Dipole sum rules for the m = 4 state of planar hydrogen, and the bounds that they give

In atomic units and the continuum, H = −½∇² − 1/r in the plane, and ψ is its nodeless state with m = 4, of energy E = −2/81. The operator W = x + iy raises its angular momentum by 1. Let w be the weights of the normalized Wψ on the levels of H, continuum included, and ω their energies above E, in units of 2|E|. From the sums t_k = Σw/ωᵏ, bound the weight w₁ of the lowest line; and this channel's mean excitation energy I, defined by t₋₁ ln I = Σwω ln ω. Bounds are rounded outwards. Widths are taken from the printed bounds; other table entries, intermediate steps and diagnostics use unrounded values.

With s = 2r/9, the reduced radial function of Wψ is g = s^(11/2) e⁻ˢ, with the moments ⟨s⁻²⟩ = 2/55, ⟨s⁻¹⟩ = 2/11, ⟨s⟩ = 6, ⟨s²⟩ = 39 and ⟨s³⟩ = 273. In its channel, K = (H − E)/(2|E|) acts as K sʲg = [(j + 1)sʲ⁻¹ − ½j(j + 10)sʲ⁻²]g. Its lowest levels are ω₁ = ½(1 − (9/11)²) = 20/121 and ω₂ = ½(1 − (9/13)²) = 44/169, and the continuum starts at ½. Since Kg = g/s, t₋₁ = 2/11 and t₋₂ = 2/55.

Inverse powers stay polynomial (Dalgarno–Lewis). Matching from the top power down gives K⁻¹g = (11/4 + s/2)g, K⁻²g = (209/16 + 19s/8 + s²/6)g and K⁻³g = (4543/64 + 413s/32 + 17s²/16 + s³/24)g. So t₁ = 11/4 + 3 = 23/4, t₂ = ‖K⁻¹g‖²/‖g‖² = 121/16 + 33/2 + 39/4 = 541/16, and likewise t₃ = 12879/64, t₄ = 308661/256 and t₅ = 7426119/1024. All sums to t₁₈ take 28 ms in exact arithmetic. They are moments in u = 1/ω, which lies between 0 and 121/20. Gauss's rule with k free nodes matches 2k moments, and Radau's, with one more node fixed, matches 2k + 1. If a function's next derivative keeps one sign, so does the error of either.

Under the weights w, u has mean 23/4 and variance 541/16 − (23/4)² = 3/4. Cantelli's inequality limits the line at u₁ = 121/20 to w₁ ≤ (3/4)/(3/4 + (3/10)²) = 25/28 ≈ 0.8929. Every other state has u ≤ u₂ = 169/44, where u(u − u₂) ≤ 0. So w₁ ≥ (t₂ − u₂t₁)/(u₁(u₁ − u₂)) = (129/11)/(2673/200) = 8600/9801 ≈ 0.8774. Higher rungs use the best p(u)² of degree 2k from above, and u(u − u₂)p(u)² from below.
k | last sum used | lower | upper | width/w₁
1 | t₂ | 0.877 | 0.893 | 1.8%
2 | t₄ | 0.88617 | 0.88669 | 0.059%
3 | t₆ | 0.886379 | 0.886396 | 0.0019%
4 | t₈ | 0.88638473 | 0.88638523 | 5.6×10⁻⁵%
The closed-form spectrum gives w₁ = 0.886385 to six digits (uncertified).

For I, −ln u has positive even derivatives, so Gauss's rule for the weights wω is too low. Those of −u ln u are negative, so the rule for wω² is too high. One node each gives t₋₁/t₀ = 2/11 ≤ I ≤ t₋₂/t₋₁ = 1/5. Two nodes are the roots of 33/2 − 35u/4 + u² and of 55/4 − 33u/4 + u². They put 0.0280 at 2.750 and 0.1538 at 6.000 in the first case, and 0.0094 at 2.318 and 0.0270 at 5.932 in the second.
k | last sum used | lower | upper | width/I
1 | t₀ | 0.181 | 0.200 | 10%
2 | t₂ | 0.18792 | 0.18862 | 0.37%
3 | t₄ | 0.188283 | 0.188358 | 0.040%
4 | t₆ | 0.188324 | 0.188338 | 0.0074%
5 | t₈ | 0.1883317 | 0.1883344 | 0.0014%
6 | t₁₀ | 0.18833318 | 0.18833389 | 0.00038%
The closed-form spectrum gives I = 0.188334 to six digits (uncertified).